Frustrating spins 1/2 on a pair of butterflies linked at the wing tips

All 8 sites have spin s = 1/2. H = Σ J Sᵢ·Sⱼ over 12 bonds:
J = 1 on 1–3, 2–3, 4–8, 5–7, 5–8, 6–7, 6–8
J = −1 on 1–4, 2–4
J = x on 1–2, 3–7, 5–6
As x rises from 0, bound the first point x* at which the ground state's total spin changes.

Bounds are rounded outwards (lower ones down, upper ones up), and the intercepts and slopes of the states' lines are rounded up. Percentages come from the printed bounds.

Write H = A + xB. For x ≤ 0, Lieb–Mattis applies to the sublattices {1,2,4,5,6} and {3,7,8}, of spins 5×1/2 = 5/2 and 3×1/2 = 3/2, so S = 1. Let E be the lowest energy with S = 1, and F that of the other 4 sectors. Certified diagonalization (<0.1 s) gives, at x = 0:
S | multiplets | energy ≥ | slope ⟨B⟩ ≤
0 | 14 | −2.922 | 0.483
1 | 28 | −3.566 | 0.558
2 | 20 | −2.397 | 0.533
3 | 7 | −0.970 | 0.699
4 | 1 | 1.249 | 0.751

Split B into solvable pieces:
  S₁·S₂ ≥ −(1/2)×(1/2 + 1) = −0.75
  S₃·S₇ ≥ −(1/2)×(1/2 + 1) = −0.75
  S₅·S₆ ≥ −(1/2)×(1/2 + 1) = −0.75
So B ≥ −0.75 − 0.75 − 0.75 = −2.25. By Weyl, F ≥ −2.922 − 2.25x while E's state at x = 0 gives E ≤ −3.565 + 0.558x, so x* ≥ 0.643/2.808 ≥ 0.228.

E and F are concave, so they lie above their chords and below their states' lines ⟨A⟩ + x⟨B⟩. The spin holds while one of E's lines is under F's chords, and has changed once one of F's lines is under E's chords. A coarse scan first finds the spin changed at x = 1.5, so start there.
x = 1.5: E ≥ −3.453 with line −1.862 − 1.06x, and F ≥ −4.126 (S = 0) with line −0.749 − 2.249x.
  −3.565 + 0.558x minus F's chord is −0.643 at 0 and 1.398 at 1.5, so x* ≥ 1.5×0.643/2.041 ≥ 0.47.
  −0.749 − 2.249x minus E's chord is 2.817 at 0 and −0.6695 at 1.5, so x* ≤ 1.5×2.817/3.4865 ≤ 1.22.
x = 1: E ≥ −3.092 with line −3.462 + 0.371x, and F ≥ −3.001 (S = 0) with line −0.749 − 2.249x.
  [0, 1] is safe: at worst, at 1, −3.091 < −3.001.
  −3.462 + 0.371x minus F's chord is −0.09 at 1 and 1.2205 at 1.5, so x* ≥ 1 + 0.5×0.09/1.3105 ≥ 1.034.
  −0.749 − 2.249x minus E's chord is 0.094 at 1 and −0.6695 at 1.5, so x* ≤ 1 + 0.5×0.094/0.7635 ≤ 1.062.
x = 1.08: E ≥ −3.063 with line −3.4425 + 0.3516x, and F ≥ −3.1801 (S = 0) with line −0.7499 − 2.2499x.
  −3.4425 + 0.3516x minus F's chord is −0.0899 at 1 and 0.117328 at 1.08, so x* ≥ 1 + 0.08×0.0899/0.207228 ≥ 1.0347.
  −0.7499 − 2.2499x minus E's chord is 0.0922 at 1 and −0.116792 at 1.08, so x* ≤ 1 + 0.08×0.0922/0.208992 ≤ 1.0353.

So 1.0347 ≤ x* ≤ 1.0353. The width is 0.058% of the lower end, and Weyl's bound reached 22% of that end. To first order in x, S = 0 would cross at (−2.922 + 3.566)/(0.558 − 0.483) ≈ 8.59. Classical spins start to cant near 0.333. Further diagonalization finds a ground state with S = 0 at x = 1.04, 1.5, 2, 3, 5 and 10.